Young-diagram inequalities for the SU(3) chain of linked isosceles triangles

For each n ∈ ℤ, the sites aₙ, bₙ and cₙ have three states (colours), P swaps two sites, and

H = Σₙ [4 [P(aₙ, bₙ) + P(bₙ, cₙ)] + 3 P(aₙ, cₙ) + 2 P(cₙ, aₙ₊₁)].

Bound the ground-state energy per cell, e, in exact rationals.

Bounds and percentage ranges are rounded outwards (lower ends down, upper ends up), but values after ≈ are rounded to the nearest. The gap and percentages come from the printed bounds.

Averaged over n, let x = ⟨P(aₙ, bₙ) + P(bₙ, cₙ)⟩/2, y = ⟨P(aₙ, cₙ)⟩ and z = ⟨P(cₙ, aₙ₊₁)⟩, so that e = 8x + 3y + 2z. A block here is two groups of sites, with one coupling inside each and one between them. The sum P(A) of all swaps in a group equals Σ(column − row) over the boxes of its Young diagram, which has at most three rows and is written by row lengths. The swaps across are P(A; B) = P(A ∪ B) − P(A) − P(B), and α⊗β → γ gives the diagrams of A, B and A ∪ B. A block's lowest level, averaged over its images under the lattice's symmetries, is a linear inequality on the means, and a linear program combines these.

Single bonds give x ≥ −1, y ≥ −1 and z ≥ −1, so e ≥ −8 − 3 − 2 = −13. Such blocks of three gain nothing in x, y and z alone.

Blocks of four sites:
- P(a₁, b₁, a₂; c₁) is least for [21]⊗[1] → [211], at −2 − 0 = −2, so x + y + z ≥ −2 (the last optimum had −3).
Then e = 6x + 2(x + y + z) + y ≥ −6 − 4 − 1 = −11. An optimal point is x = −1, y = −1, z = 0. Such blocks of five or six gain nothing in x, y and z alone.

All two-group blocks of up to six among seven consecutive sites (ordered a₁, b₁, c₁, a₂, …), with 12 unknowns, stay at −11.

From above, take products of antisymmetrized blocks. A swap is −1 inside one, and between blocks its mean is the chance of equal colours. Periods of 1, 2, 3 and 4 cells were searched.
- Single sites, repeated every cell: give colour 1 to a₁, colour 2 to b₁ and colour 3 to c₁. Then x = 0, y = 0 and z = 0, so e ≤ 0.
- Pairs, repeated every cell: antisymmetrize b₁c₁ in colours {1, 2}; give colour 3 to a₁. Then x = (0 − 1)/2 = −1/2, y = 0 and z = 0, so e ≤ −4.
- Up to three sites, repeated every cell: antisymmetrize a₁b₁c₁ in a singlet. Then x = −1, y = −1 and z = 1/3, so e ≤ −31/3 ≈ −10.3333.

Numerically, weighted clusters of 9 sites certify e ≥ −10.5165 (1 s for the best cluster tried), and a matrix-product state of bond dimension 32 certifies e ≤ −10.5138 (2 s). The gap between the rational bounds −11 and −31/3 is 0.667, about 4.5% of the best upper bound's depth below the infinite-temperature energy of 13/3. By the numerical bounds, the rational lower bound's own error is 72 to 73% of that gap.

The matrix-product state has x = −0.987, y = −0.971 and z = 0.148 (uncertified). Its excess over −11 is the sum of each inequality's slack times its multiplier:

inequality | slack | multiplier | product
x ≥ −1 | 0.013 | 6 | 0.078
x + y + z ≥ −2 | 0.190 | 2 | 0.380
y ≥ −1 | 0.029 | 1 | 0.029

These products, from the rounded means, add up to 0.487.

With coupling J on the z bonds, e = 8x + 3y + Jz. Other blocks then matter too:
- 2P(a₁, c₁; b₁) − P(a₁, c₁) is least for [11]⊗[1] → [111], at 2(−3 + 1) − (−1) = −3, tied with [2]⊗[1] → [21], so 4x − y ≥ −3.

J | optimal x, y, z | e ≥
0 to 4 | −1, −1, 0 | −11
4 to 16 | −4/5, −1/5, −1 | −7 − J